A local average in the hard-core lattice gas on the quartz net

The infinite quartz net has sites A, B and C in each cell (x,y,z). The bonds are A–B, A–B(−1,0,0), A–C(−1,0,−1), A–C(0,−1,−1), B–C, B–C(0,−1,0) and their translates, where a bare letter means cell 0. Each site holds n = 0 or 1 particles. The Boltzmann weight has a factor (1 − nᵢnⱼ) for each bond and (1/3)^nᵢ for each site. Bound ⟨nᵢ⟩ on site B, averaged over the lattice's symmetries, in any periodic Gibbs state.

Bounds are rounded outwards (lower ones down, upper ones up), and the gaps between them come from the printed numbers.

Averaging over lattice symmetries keeps a state Gibbs. In a Gibbs state any finite set of free sites has Boltzmann probabilities given its boundary (the Dobrushin–Lanford–Ruelle equations), but the boundary's distribution is unknown. So any quantity's average lies between its least and greatest conditional mean, and terms that average to zero by symmetry may be added to it first. The tables give these conditional means, with one boundary state for each distinct row of means, and in each ⟨X⟩ is the wanted average. Boundary states that break an exclusion, or leave the free sites no allowed state, cannot occur and are left out.

Let site 0 = A be free, with the boundary 1 = B, 2 = B(−1,0,0), 3 = C(−1,0,−1), 4 = C(0,−1,−1). Take X = n₀ and Y = (n₁ + n₂ + n₃ + n₄)/4. By symmetry ⟨X⟩ = ⟨Y⟩.
boundary | odds 0:1 | X | Y | X − (1/2)(X − Y) | X − (1/5)(X − Y)
0000 | 3:1 | 1/4 | 0 | 1/8 | 1/5
0001 | 1:0 | 0 | 1/4 | 1/8 | 0.050
0011 | 1:0 | 0 | 1/2 | 0.250 | 0.100
0111 | 1:0 | 0 | 3/4 | 0.375 | 0.150
1111 | 1:0 | 0 | 1 | 0.500 | 1/5
X − (1/2)(X − Y) is least at 0000 and 0001, so ⟨X⟩ ≥ 1/8. X − (1/5)(X − Y) is greatest at 0000 and 1111, so ⟨X⟩ ≤ 1/5.

Let sites 0 = B(−1,0,0) and 1 = A be free, with the boundary 2 = A(−1,0,0), 3 = C(−1,0,0), 4 = C(−1,−1,0), 5 = B, 6 = C(−1,0,−1), 7 = C(0,−1,−1). Take X = (n₀ + n₁)/2, Y = (n₂ + n₃ + n₄ + n₅ + n₆ + n₇)/6, V = (n₀n₅ + n₁n₂)/2 and W = (n₃n₄ + n₆n₇)/2. By symmetry ⟨X⟩ = ⟨Y⟩ and ⟨V⟩ = ⟨W⟩.
boundary | odds 00:01:10 | X | Y | V | W | X − (3/8)(X − Y) + (1/8)(V − W) | X − (1/6)(X − Y) + (1/17)(V − W)
000000 | 3:1:1 | 1/5 | 0 | 0 | 0 | 1/8 | 0.167
000001 | 3:0:1 | 1/8 | 1/6 | 0 | 0 | 0.141 | 0.132
000011 | 3:0:1 | 1/8 | 1/3 | 0 | 1/2 | 0.141 | 0.130
000100 | 3:0:1 | 1/8 | 1/6 | 1/8 | 0 | 0.156 | 0.139
000101 | 3:0:1 | 1/8 | 1/3 | 1/8 | 0 | 0.219 | 409/2448
000111 | 3:0:1 | 1/8 | 1/2 | 1/8 | 1/2 | 0.219 | 0.165
001001 | 1:0:0 | 0 | 1/3 | 0 | 0 | 1/8 | 0.056
001011 | 1:0:0 | 0 | 1/2 | 0 | 1/2 | 1/8 | 0.054
001101 | 1:0:0 | 0 | 1/2 | 0 | 0 | 0.188 | 0.083
001111 | 1:0:0 | 0 | 2/3 | 0 | 1/2 | 0.188 | 0.082
011011 | 1:0:0 | 0 | 2/3 | 0 | 1 | 1/8 | 0.052
011111 | 1:0:0 | 0 | 5/6 | 0 | 1 | 0.188 | 0.080
101101 | 1:0:0 | 0 | 2/3 | 0 | 0 | 0.250 | 0.111
101111 | 1:0:0 | 0 | 5/6 | 0 | 1/2 | 0.250 | 0.109
111111 | 1:0:0 | 0 | 1 | 0 | 1 | 0.250 | 0.108
X − (3/8)(X − Y) + (1/8)(V − W) is least at 000000, 001001 and two other rows, so ⟨X⟩ ≥ 1/8. X − (1/6)(X − Y) + (1/17)(V − W) is greatest at 000101, so ⟨X⟩ ≤ 409/2448.

Using every such identity gives a linear program for the boundary states' probabilities. Each row below adds one set of free sites, which replaces any that it contains. Gaps are relative to |⟨nᵢ⟩|, which is 0.141 at the last row's midpoint.
region added | unknowns | ⟨nᵢ⟩ ≥ | ⟨nᵢ⟩ ≤ | gap | time
each single site | 7 | 0.125 | 0.200 | 53% | <0.01 s
B(−1,0,0), A | 36 | 0.125 | 0.149 | 17% | <0.01 s
A, B, A(1,0,0) | 136 | 0.131 | 0.149 | 13% | 0.02 s
C(−1,−1,0), B(−1,0,0), A | 272 | 0.134 | 0.149 | 11% | 0.08 s
C(−1,0,−1), B(−1,1,−1), A(0,1,−1), A | 664 | 0.135 | 0.147 | 8.5% | 0.4 s
C(0,−1,−1), B(0,−1,0), A(1,−1,0), A, B | 1,584 | 0.1385 | 0.1443 | 4.1% | 4 s
C(0,−1,−1), B(0,−1,0), C(0,−1,0), A(1,−1,0), A, B | 1,600 | 0.1386 | 0.1432 | 3.3% | 2 s

In row 4, the range is [0.000, 0.251] from one region and its own symmetries alone, [0.128, 0.159] with identities between single sites and [0.134, 0.149] with those between pairs. The largest shifts, in total variation, that each neighbour alone can cause in a site's distribution sum to as much as 4×1/4 = 1.00, so Dobrushin's criterion does not apply. With the weight (1/3)^(nᵢ) changed to w^(nᵢ), row 4 gives [0.078, 0.081] at w = 1/8, [0.104, 0.110] at w = 1/5, [0.157, 0.185] at w = 1/2 and [0.173, 0.214] at w = 2/3.